Two equal rooms joined by one door

The hard box 0 < x < 6, 0 < y < 5 has a thin hard wall at x = 3, open for 0 < y < 3. Bound the lowest levels of the continuum −∇².

Bounds, including those on the lowest level's shift, are rounded outwards (lower ones down, upper ones up). Gaps and the shift come from the printed numbers.

Without the wall, the first levels are 61π²/900 = 0.6689 and 34π²/225 = 1.4914. With the door shut, the first is 34π²/225 = 1.4914. At energy E, the mode sin qy with q = mπ/5 has κ = √(q² − E), and with unit value at the wall and zero at both ends, its slope drops there by D = 2κ coth 3κ.

Weinstein's method lowers the levels by relaxing ψ = 0 on the wall to the single condition ∫gψ dy = 0. Take g = 6 on (3, 3.25) and 1 on (3.25, 5), so that G = ∫g sin qy dy = [6 cos(3q) − 5 cos(13q/4) − cos(5q)]/q. At E = 0.939:

m | κ | D | G | G²/D ≤
1 | 0.7377i | −1.104 | 2.2534 | −4.599
2 | 0.8001 | 1.627 | −2.320 | 3.309
3 | 1.617 | 3.234 | 0.4858 | 0.073
4 | 2.319 | 4.638 | 0.955 | 0.197
5 | 2.9884 | 5.977 | −0.466 | 0.037
6 | 3.643 | 7.286 | −1.0348 | 0.147
7 | 4.290 | 8.580 | 1.509 | 0.266
8 | 4.9323 | 9.865 | −0.360 | 0.014
9 | 5.571 | 11.14 | −0.939 | 0.080
10 | 6.208 | 12.42 | 0.796 | 0.052

The later terms add at most 0.417, for a total of at most −0.007. A negative total means that the constraint removes the one level below E, so λ₁ ≥ 0.939. From above, let ψ solve −∇²ψ = Eψ in each room. Across the door it is piecewise linear, with 0 at the ends and 6 at 1.5 and 5 at 2.5. Its transform is F = [5 sin(3q/2) + 9 sin(5q/2) − 10 sin(3q)]/q². At E = 0.98:

m | κ | D | F | F²D ≤
1 | 0.7650i | −1.353 | 8.953 | −108.4
2 | 0.7740 | 1.578 | 6.734 | 71.6
3 | 1.6041 | 3.209 | −0.444 | 0.7
4 | 2.310 | 4.620 | −1.971 | 18.0
5 | 2.9815 | 5.963 | 0.405 | 1.0
6 | 3.6376 | 7.275 | 0.462 | 1.6
7 | 4.2854 | 8.571 | −0.689 | 4.1
8 | 4.928 | 9.856 | −0.044 | 0.1
9 | 5.568 | 11.14 | 0.705 | 5.6
11 | 6.840 | 13.68 | −0.472 | 3.1

The modes that the table skips have F = 0. The later terms add at most 2.3, for a total of at most −0.3. This has the sign of ∫|∇ψ|² − Eψ², so λ₁ ≤ 0.98. With several functions of each kind the sums become matrices, whose negative eigenvalues count the levels. The first row below starts afresh, with a constant g on each piece of wall and a single hat function in each door, and later rows subdivide these, most finely near the wall's tips. Levels that the first row already fixes to within 0.05% are left out.

functions g, ψ | λ₁ | λ₃ | λ₅ | λ₁'s gap/shift | time
1, 1 | 0.87 to 1.04 | 2.240 to 2.300 | 3.14 to 3.44 | 32% | 90 ms
4, 3 | 0.946 to 0.971 | 2.252 to 2.289 | 3.304 to 3.342 | 4.7% | 0.1 s
7, 7 | 0.9531 to 0.9587 | 2.255 to 2.260 | 3.316 to 3.326 | 1.0% | 0.2 s
14, 15 | 0.95519 to 0.95569 | 2.255 to 2.257 | 3.319 to 3.321 | 0.093% | 0.2 s

The shift of λ₁ from the shut room is 0.5357 to 0.5363, and the table divides by the first. This shift is also the splitting from the lowest odd state, since that ignores the door.